Gap of a valence-bond solid of spins 3/2, 1 and 2

An infinite chain repeats the sites A, B, C, D, E, F, of spins 3/2, 1, 1, 3/2, 2, 2. H = Σhᵢ has 2P(5/2) on AB, 2P(2) on BC, 2P(5/2) on CD, P(5/2) + P(7/2) on DE, 3P(3) + 3P(4) on EF and P(5/2) + P(7/2) on FA, where P(J) projects two neighbours on total spin J. Bound the bulk gap Δ.

All bounds are rounded outwards (lower ones down, upper ones up). The percentage width comes from the printed bounds, as does the percentage after “at least”, which is rounded down.

The ground state Ω has n = 1, 1, 1, 2, 2, 2 spin-½ singlets on AB, BC, CD, DE, EF, FA, which caps J at 3/2, 1, 3/2, 3/2, 2, 3/2, and is unique by the AKLT argument. With x = Sᵢ·Sᵢ₊₁:
AB, CD: J = 1/2, 3/2, 5/2 has x = −5/2, −1, 3/2, so h = (2x + 5)(x + 1)/10
BC: J = 0, 1, 2 has x = −2, −1, 1, so h = (x + 2)(x + 1)/3
DE, FA: J = 1/2, 3/2, 5/2, 7/2 has x = −9/2, −3, −1/2, 3, so h = −(2x + 9)(x + 3)(x − 4)/90
EF: J = 0, 1, 2, 3, 4 has x = −6, −5, −3, 0, 4, so h = −(x + 6)(x + 5)(x + 3)(3x − 14)/420

Upper bounds. The single mode ΣuᵢSᵢᶻΩ is orthogonal to Ω. Sᵢᶻ raises a bond's total spin J by at most 1, so the bond costs K|uᵢ − uᵢ₊₁|², with K the product of the top J's probability, the mean squared matrix element and the first penalty. Correlations are ⟨SᵢᶻSⱼᶻ⟩ = (Sᵢ+1)(Sⱼ+1)/3 times −n/(n+2) for each bond between.
bond | J: probability | squared element | K | −n/(n+2)
AB | 1/2: 4/9, 3/2: 5/9 | 3/2 → 5/2: 3/10 | 1/3 | −1/3
BC | 0: 1/3, 1: 2/3 | 1 → 2: 5/18 | 10/27 | −1/3
CD | 1/2: 4/9, 3/2: 5/9 | 3/2 → 5/2: 3/10 | 1/3 | −1/3
DE | 1/2: 1/2, 3/2: 1/2 | 3/2 → 5/2: 7/10 | 7/20 | −1/2
EF | 0: 1/5, 1: 9/20, 2: 7/20 | 2 → 3: 4/5 | 21/25 | −1/2
FA | 1/2: 1/2, 3/2: 1/2 | 3/2 → 5/2: 7/10 | 7/20 | −1/2
For uᵢ = (−1)ⁱ a cell has energy 6958/675 and squared norm 3415/129, so Δ ≤ 0.390. Multiplying uᵢ by 5, 0, 0, 5, 2, 2 on A, B, C, D, E, F changes these to 9661/150 and 120659/645, so Δ ≤ 0.345. Optimizing a plane wave that alters Ω's matrix-product tensors on 1, 2, 3 sites (23, 85, 273 parameters, 0.2 s) gives Δ ≤ 0.320, 0.274, 0.270 at a phase per cell of 0. On 2 sites, waves with Sᶻ = 0, 1, 2 give 0.274, 0.274, 0.687.

On three sites the penalized spins of the two bonds overlap by 6j symbols. The lowest sectors of h₁ + h₂ with several states in which both bonds can be penalized:
sites | total spin | bond spins | overlaps | least nonzero level
ABC | 3/2 | 5/2 × 2 | [[√5/10]] | 5E² − 20E + 19 = 0, E = (10 − √5)/5
ABC | 5/2 | 5/2 × 2 | [[√30/10]] | 5E² − 20E + 14 = 0, E = (10 − √30)/5
CDE | 3/2 | 5/2 × 5/2 | [[3/10]] | 50E² − 150E + 91 = 0, E = (15 − √43)/10
CDE | 5/2 | 5/2 × 5/2,7/2 | [[6√14/35,1/√35]] | (E − 1)(25E² − 75E + 28) = 0, E = (15 − √113)/10
CDE | 7/2 | 5/2 × 5/2,7/2 | [[3√105/35,2√70/35]] | 1
DEF | 3/2 | 5/2,7/2 × 3 | [[3√21/35], [√7/35]] | (E − 1)(25E² − 100E + 63) = 0, E = (10 − √37)/5
DEF | 5/2 | 5/2,7/2 × 3,4 | [[13√14/70,3√30/70], [3√42/70,√10/70]] | 875E⁴ − 7000E³ + 17630E² − 14520E + 3024 = 0, E = 0.3130
DEF | 7/2 | 5/2,7/2 × 3,4 | [[2√105/35,4/7], [√70/14,√6/14]] | (E − 4)(35E² − 140E + 99) = 0, E = (70 − √1435)/35
BCD has the same least levels as ABC.
FAB has the same least levels as CDE.
EFA has the same least levels as DEF.
Over all sectors, listed or not, the nonzero levels are at least 0.9045 on ABC and BCD; 0.4369 on CDE and FAB; 0.313 on DEF and EFA. As H² ≥ Σ(hᵢ + hᵢ₊₁)² − Σhᵢ², and h² is at most its largest weight times h, H² ≥ γH holds with γ, set by EF, equal to 0.313 + 0.313 − 3, which is not positive.

Lower bounds. Let εₘ be the least nonzero level of m consecutive terms with open ends. Terms more than 1 apart commute, so their products are ≥ 0, and ‖h‖ ≤ 3. Squaring the block and adding its translates, as Knabe did, then gives Δ ≥ (mεₘ − 3)/(m − 1), which no length below makes positive. More flexibly, a semidefinite program makes Σᵢⱼhᵢhⱼ/(m − |i − j|) − γΣhᵢ/m + Y⊗1 − 1⊗Y ≥ 0 on the block, where Y acts on the excited states of m − 1 terms, within each total spin. Over all translates Y cancels and only distant products are missing, so H² ≥ γH and Δ ≥ γ.
m | largest matrix | εₘ ≥ | its total spin and sites | unknowns in Y | γ | seconds
2 | 4 | 0.3130 | 5/2, DEF | 9 | fails (≈ −0.57) | 0.05
3 | 13 | 0.3024 | 3/2, CDEF | 98 | 0.167 | 0.3
4 | 36 | 0.2807 | 2, CDEFA | 998 | 0.257 | 1
5 | 101 | 0.2723 | 2, CDEFAB | – | not run | 0.3
6 | 415 | 0.2755 | 1, BCDEFAB | – | not run | 2

What mattered at m = 4. Each version of that inequality is limited by a worst block state (uncertified), whose products at distance 0, 1, … add up to about the best γ, in units of its energy. With Y = 0 it has 19, 31, 31, 19% of its energy on successive terms (averaged over degenerate states), whereas Y forces equal shares, on average over where the block starts.
version | % of its energy in the leading parts of h | products by distance | γ
Y = 0 | DE(5/2): 34, FA(5/2): 34, EF(3): 22, AB(5/2): 3, the rest: 7 | 1.534, −1.794, 0.231, 0.005 | none
no products beyond distance 1 | DE(5/2): 31, FA(5/2): 31, EF(3): 18, AB(5/2): 5, the rest: 15 | 1.518, −1.621 | none
full | DE(5/2): 35, FA(5/2): 35, EF(3): 15, AB(5/2): 5, the rest: 10 | 1.438, −1.351, 0.164, 0.006 | 0.257

So 0.257 ≤ Δ ≤ 0.270, a width of 4.8% of the upper bound. The bound from the best explicit u above is too high by at least 27%.